Partition function of an Ising spin glass on a 3×4 square grid

Spins σ = ±1 on sites a to l have H = −ΣJσσ′ over 17 bonds.
J = 1: cd, hl
J = −1: ab, bc, bf, ef, ei, fj, gh
J = 2: dh, fg, gk, kl
J = −2: ae, cg, ij, jk
Bound ln Z at kT = 3.

Bounds are rounded outwards (lower ones down, upper ones up), and the gaps between them come from the printed numbers.

As a trial state, keep only the tree ab, ae, cd, cg, dh, ef, fg, gk, ij, jk, kl. Correlations multiply along it, with t₁ = tanh(1/3) = 0.3215 and t₂ = tanh(2/3) = 0.5828, so the other bonds' J⟨σσ⟩ are: bc via aefg, −t₁²t₂³; bf via ae, t₁²t₂; ei via fgkj, t₁t₂⁴; fj via gk, t₂³; gh via cd, t₁t₂²; hl via dcgk, −t₁t₂⁴. Gibbs–Bogoliubov adds (t₁²t₂ + t₁t₂² + t₂³ − t₁²t₂³)/T to 12 ln 2 + 3 ln cosh(1/3) + 8 ln cosh(2/3), so ln Z ≥ 10.256. Retuning the tree's correlations gives 10.286, with jk moving most, to −0.70.

If a random tree contains each bond with probability ρ, then H is the mean of tree models with couplings J/ρ, and convexity bounds ln Z from above. With the two trees
ab, bc, cd, cg, dh, ef, fg, gk, hl, ij, jk
ae, bf, cg, dh, ei, fj, gh, gk, ij, jk, kl
equally likely, ln Z ≤ 12 ln 2 + (19/2) ln cosh(2/3) + (3/2) ln cosh(4/3) ≤ 11.350. Weighting all spanning trees by Π|J| makes ρ = |J| times the effective resistance: it runs from about 0.46 on fj to about 0.82 on ae. The unrounded values give 11.303.

Any n sites can hold Σρ ≤ n − 1, and within that limit the best ρ evens out |J|/ρ. Taking the densest part each time, and then contracting it, gives the bonds among f, g, j, k, with Σ|J| = 7 for three tree bonds; then the rest, with Σ|J| = 18 for eight tree bonds. So ln Z ≤ 12 ln 2 + 3 ln cosh(7/9) + 8 ln cosh(3/4) ≤ 11.213, whatever the signs.

Splitting Z by the relative signs of some spins merges them into one, which feels the sum of their fields. Each line bounds one branch's ln Z with its own best ρ, after any constant ΣJσσ′/T among the merged spins.
c = f: field −2b + d − e − j; 11 ln 2 + 10 ln cosh(7/10) ≤ 9.898
c = −f: field d + e − 4g + j; 11 ln 2 + ln cosh(4/3) + 2 ln cosh(5/6) + 3 ln cosh(7/9) + 3 ln cosh(2/3) + ln cosh(1/3) ≤ 10.464
c = f = k: field −2b + d − e + 2g − 3j + 2l; 10 ln 2 + ln cosh(1) + 8 ln cosh(3/4) ≤ 9.432
c = f = −k: field −2b + d − e − 2g + j − 2l; 10 ln 2 + 4 ln cosh(3/4) + 5 ln cosh(2/3) ≤ 9.002
c = −f = k: field d + e − 2g − j + 2l; 10 ln 2 + 4 ln cosh(3/4) + 2 ln cosh(2/3) + 2 ln cosh(1/2) + ln cosh(1/3) ≤ 8.675
c = −f = −k: field d + e − 6g + 3j − 2l; 10 ln 2 + ln cosh(2) + ln cosh(1) + 3 ln cosh(7/9) + 3 ln cosh(2/3) + ln cosh(1/3) ≤ 10.196
The table sums Z over these branches and those of further splits, giving each its own retuned tree for the lower bound. The spins are picked greedily for the upper bound, in an untimed search. Gaps are relative to ln Z − 12 ln 2, which by enumeration is 2.195.
spins merged | ln Z ≥ | ln Z ≤ | gap | time
cf | 10.370 | 10.914 | 25% | 0.09 s
cfk | 10.402 | 10.883 | 22% | 0.2 s
cfkh | 10.461 | 10.615 | 7.0% | 0.2 s
cfkhi | 10.505 | 10.536 | 1.4% | 0.2 s
cfkhia | 10.513 | 10.514 | 0.046% | 0.09 s

Of six rings of 4 bonds, bcgf and ghlk are frustrated. Enumeration gives the levels −21 (×2), −19 (×8), −17 (×14), −15 (×34), … and ln Z = 10.513. Bethe's choice ρ = 1 gives 10.469, which the bounds already show to be too low. At other temperatures, without branching, ln Z is bounded as follows.
T | tree ≥ | exact | reweighted ≤
12 | 8.43 | 8.46 | 8.52
6 | 8.80 | 8.88 | 9.09
3/2 | 15.65 | 15.84 | 17.88
3/4 | 28.93 | 28.97 | 34.06